Bounds on the spin states of a linear σ bridge between a t₂g² ion with an empty e_g orbital and an e_g² ion

The cluster has seven orbitals and six electrons, with model parameters in eV:
- ion A: orbitals xz, yz, xy and z² at ε = −1.2, with z² raised by 1.5; U = 5, J = 0.8
- ligand L: orbital z at ε = 0; no interaction
- ion B: orbitals z² and x²−y² at ε = −3.4; U = 5, J = 0.8
Each atom has Σ εᵢnᵢ + U Σ nᵢ↑nᵢ↓, plus Kanamori's (U − 5J/2)nᵢnⱼ − 2J Sᵢ·Sⱼ + J(c†ᵢ↑c†ᵢ↓cⱼ↓cⱼ↑ + h.c.) for each pair of its orbitals. The hopping −t Σσ (c†ᵢσ cⱼσ + h.c.) has t = 1.2 for A(z²)–L(z) and B(z²)–L(z).

E(S) is this finite model's lowest energy with total spin S, measured from −4 eV, the rounded minimum without hopping. Which spin is lowest, and how much of the Hilbert space does a proof need?

Bounds are rounded outwards (lower ones down, upper ones up, after a tiny safety margin that can shift even round values). Unless stated otherwise, differences and percentages come from the printed numbers.

Write n(s) for an atom with n electrons and spin s. The atomic multiplets used below are
- A: 2(1) at 0.2; 2(0) at 1.8; 3(3/2) at 5.7; 3(1/2) at 8.1; 4(1) at 18
- L: 0 for any filling
- B: 1(1/2) at −3.4; 2(1) at −4.2; 2(0) at −2.6; 3(1/2) at 0.8

Sort the states of spin S into classes by the multiplet on each atom. If a state's parts have lengths xₖ, then ⟨H⟩ ≥ Σ fₖxₖ² − 2Σ τₖₗxₖxₗ, where fₖ is class k's atomic energy and τₖₗ, for l < k, is the norm of the hopping between two classes. So this comparison matrix's lowest eigenvalue bounds E(S) from below. H also conserves the parity of the electron count in each of {A(z²), L(z), B(z²)}, A(xz), A(yz), A(xy) and B(x²−y²), so each parity sector can have its own matrix, and E(S) is at least the least of their bounds. Numerically a lowest state lies in (odd, odd, even, odd, odd) for S = 0, (odd, odd, odd, even, odd) for S = 1 and (odd, even, odd, odd, odd) for S = 2. There the matrix has 18 classes for S = 0, 25 classes for S = 1 and 12 classes for S = 2, of which the table lists the main ones.

class | A L B | f | τ to earlier rows, S = 0 | τ to earlier rows, S = 1 | τ to earlier rows, S = 2 | x² at the bound, S = 2 | true weight
1 | 2(1) 2(0) 2(1) | 0 | – | – | – | 0.881 | 0.888
2 | 2(0) 2(0) 2(1) | 1.6 | no such state | – | no such state | – | –
3 | 2(1) 2(0) 2(0) | 1.6 | no such state | – | no such state | – | –
4 | 2(1) 1(1/2) 3(1/2) | 5 | 1.20 to 1 | 1.20 to 1, 1.20 to 3 | 1.20 to 1 | 0.043 | 0.043
5 | 3(3/2) 1(1/2) 2(1) | 5.5 | 1.39 to 1 | 1.39 to 1 | 1.39 to 1 | 0.057 | 0.053
6 | 3(3/2) 2(0) 1(1/2) | 6.3 | no such state | 1.47 to 5 | 1.47 to 5 | 0.003 | 0.001
7 | 2(0) 1(1/2) 3(1/2) | 6.6 | – | 1.20 to 2 | no such state | – | –
8 | 3(3/2) 1(1/2) 2(0) | 7.1 | no such state | 1.39 to 3, 0.849 to 6 | 0.849 to 6 | 0.0001 | 0.00008
9 | 3(1/2) 1(1/2) 2(1) | 7.9 | 0.980 to 1 | 0.980 to 1, 1.70 to 2 | 0.980 to 1 | 0.012 | 0.012
10 | 3(1/2) 2(0) 1(1/2) | 8.7 | 1.47 to 9 | 1.47 to 9 | no such state | – | –
11 | 3(1/2) 1(1/2) 2(0) | 9.5 | 0.849 to 10 | 0.980 to 3, 0.849 to 10 | no such state | – | –
12 | 3(3/2) 0(0) 3(1/2) | 10.5 | no such state | 1.20 to 4, 1.47 to 5, 0.849 to 8 | 1.20 to 4, 1.47 to 5, 0.849 to 8 | 0.003 | 0.002
13 | 3(1/2) 0(0) 3(1/2) | 12.9 | 1.20 to 4, 1.20 to 7, 1.47 to 9, 0.849 to 11 | 1.20 to 4, 1.20 to 7, 1.47 to 9, 0.849 to 11 | no such state | – | –
14 | 4(1) 0(0) 2(1) | 17.8 | 1.34 to 5, 0.951 to 9 | 1.34 to 5, 0.951 to 9 | 1.34 to 5, 0.951 to 9 | 0.0005 | 0.0005
the rest | … | … | … | … | … | 0.00007 | 0.00006

With their entries unrounded, the whole matrices' lowest eigenvalues are at least −0.7017, −0.8168 and −0.7330. Next, keep all states below a cut in f. Alone they give an upper bound. Keeping their coupling to the rest, whose own block is replaced by floors from its comparison matrix, gives a lower bound. For S = 2 the cuts keep 3, 6, 24, 64 and 97 of 140 states. The last row is a verified diagonalization, and the others took 3.8 s in all.

method | E(0) | E(1) | E(2)
classes by charge alone | ≥ −1.2535 | ≥ −1.3005 | ≥ −1.0091
classes by multiplet | ≥ −0.7019 | ≥ −0.8591 | ≥ −0.7339
classes by multiplet and parity | ≥ −0.7017 | ≥ −0.8168 | ≥ −0.7330
cut at 1 eV | [−0.702, 0.001] | [−0.817, 0.001] | [−0.733, 0.001]
cut at 3 eV | [−0.702, 0.001] | [−0.817, 0.001] | [−0.733, 0.001]
cut at 6 eV | [−0.702, −0.574] | [−0.780, −0.574] | [−0.733, −0.574]
cut at 10 eV | [−0.7014, −0.6792] | [−0.7212, −0.6808] | [−0.7224, −0.6839]
cut at 16 eV | [−0.7014, −0.6925] | [−0.7062, −0.6971] | [−0.7154, −0.7061]
all states | [−0.70134, −0.70133] | [−0.70606, −0.70605] | [−0.71538, −0.71537]

For S = 2 the multiplet bound in the sector shown misses the last row's upper end by 0.01763 eV, or 2.5% of |E(2)|, which measures the gain from hopping. Making the true state's couplings between classes all negative accounts for <0.1% of the unrounded slack; that part is interference around loops of classes. The ground state is a quintet, as the same diagonalization puts the spins not shown at or above 3.822 eV, and the triplet is 9.31 to 9.33 meV higher. Given its upper bound, the rows down to the cut at 16 eV already exclude the other spins shown. Comparing the bounds by multiplet and parity with each other would wrongly favour S = 1. Successive intervals from S = 0 are in the ratio 1 : 1.97, where a Heisenberg coupling gives 1 : 2 and pure double exchange gives equal ones.

With every hopping scaled, the bound by multiplet and parity and a numerical eigenvector give these brackets.

factor | E(0) | E(1) | E(2) | width/|E(2)|
0.25 | [−0.04715, −0.04714] | [−0.04771, −0.04716] | [−0.04731, −0.04721] | 0.21%
0.5 | [−0.18553, −0.18551] | [−0.1942, −0.1858] | [−0.1880, −0.1865] | 0.80%
1.5 | [−1.4696, −1.4668] | [−1.895, −1.485] | [−1.587, −1.520] | 4.4%
2 | [−2.428, −2.414] | [−3.330, −2.459] | [−2.685, −2.538] | 5.8%